Completing the square for He₂H₂⁵⁺ as an uneven chain

Nuclei 1–4, of charges 2, 1, 1, 2, are fixed on the z axis at 0, 1.2, 2 and 3.2. An electron in ℝ³, at distances r₁, …, r₄ from them, has H = −½Δ − 2/r₁ − 1/r₂ − 1/r₃ − 2/r₄ in atomic units. We bound its ground energy E from below by an inequality that holds point by point.

Bounds are rounded outwards (lower ones down, upper ones up). Gaps, and the percentages of them closed, come from the printed numbers.

For any real vector field F, ‖∇ψ + Fψ‖² ≥ 0 shows that E is at least the infimum of W = V + ½div F − ½|F|², V being H's potential. With unit vectors uᵢ pointing away from the nuclei, div uᵢ = 2/rᵢ. So F = 2u₁ + u₂ + u₃ + 2u₄ cancels V exactly, but reaches |F| = 6 far away and proves only E ≥ −18.

The point group D∞h makes the sites within {1,4} and {2,3} equivalent. The distances are
site | to 1 | to 2 | to 3 | to 4
1 | 0 | 1.2 | 2 | 3.2
2 | 1.2 | 0 | 0.8 | 2

Keep those cusps but let F = Σ fᵢuᵢ weaken with tᵢ = rᵢ/(rᵢ + 1.5). Then V + ½div F = Σ [(fᵢ − Zᵢ)/rᵢ + ½uᵢ·∇fᵢ], Zᵢ being the charges. Tuning the coefficients, and then searching among round ones nearby, gives
f₁ = 2 − t₁ − 3.5t₁² + 2t₁t₂ + t₁t₃ + 0.5t₁t₄,
f₂ = 1 − 3t₂ − 2.5t₂² + 4.5t₂t₁ + 0.5t₂t₃ − 0.5t₂t₄,
and the others by symmetry. Far away every t is 1, so Σ fᵢ = 2×1 + 2×0 = 2 and W = −2. At some nearer points, in floating point, with W from the two rounded columns before it:
point | all tᵢ | all fᵢ | V + ½div F | ½F² | W
centroid | 0.52 0.21 0.21 0.52 | 1.01 0.71 0.71 1.01 | −3.733 | 0.000 | −3.733
midway 1–2 | 0.29 0.29 0.48 0.63 | 1.82 0.28 0.35 0.84 | −3.632 | 0.060 | −3.692
midway 1–3 | 0.40 0.12 0.40 0.59 | 1.41 0.81 0.41 0.83 | −3.881 | 0.209 | −4.090
1.5 beyond 1, seen from the centroid | 0.50 0.64 0.70 0.76 | 1.81 −0.53 0.11 0.97 | −1.223 | 2.773 | −3.996
1.5 beyond 2, seen from the centroid | 0.17 0.50 0.61 0.70 | 2.06 −0.77 0.28 0.84 | −1.520 | 2.892 | −4.412
At a nucleus W stays finite, but can depend on the direction of approach: −4.05 ± 0.14 at 1 and −4.37 ± 0.18 at 2. The lowest value that a search finds is −4.584, at the distances 0.50, 1.4, 2.2, 3.3 from the nuclei. Points prove nothing between them, so interval arithmetic covers space, up to symmetry, with about 2000 boxes, and proves W ≥ −4.59 in all of them and beyond. Hence E ≥ −4.59.

W is concave in the coefficients, so tuning them is a convex problem. The proved floors below come from unrounded coefficients, tuned with a penalty on their size and a margin far away to spare boxes; the last column is the optimum without those, on sample points and uncertified. If ten million boxes give no proof, the penalty is raised, and the table counts only the last try. Gaps are measured from the top of −4.3700 ≤ E ≤ −4.3634, which 20 Sturmian shells give in 0.1 s.
terms in fᵢ | coefficients | E ≥ | gap/(−E) | boxes | time | optimum
tᵢ | 2 | −5.77 | 32% | 1000 | 0.3 s | −5.75
up to tᵢ² | 4 | −4.93 | 13% | 1000 | 0.2 s | −4.91
up to tᵢ⁴ | 8 | −4.73 | 8.4% | 200000 | 0.4 s | −4.72
up to tᵢ², tᵢtⱼ | 10 | −4.426 | 1.4% | 80000 | 0.7 s | −4.421
up to tᵢ³, tᵢtⱼ | 12 | −4.42 | 1.3% | 70000 | 0.4 s | −4.417
up to tᵢ⁴, tᵢtⱼ, tᵢ²tⱼ, tᵢtⱼ² | 26 | −4.385 | 0.50% | 100000 | 1.0 s | −4.376

From the optimum −4.91, two more powers of tᵢ close 35% of the gap, and the products tᵢtⱼ instead close 89%. Leaving out one product and its symmetric partners lowers the optimum −4.421 to −4.604 for t₁t₂ (1.2 apart), −4.520 for t₁t₃ (2 apart), −4.489 for t₂t₃ (0.8 apart) and −4.441 for t₁t₄ (3.2 apart).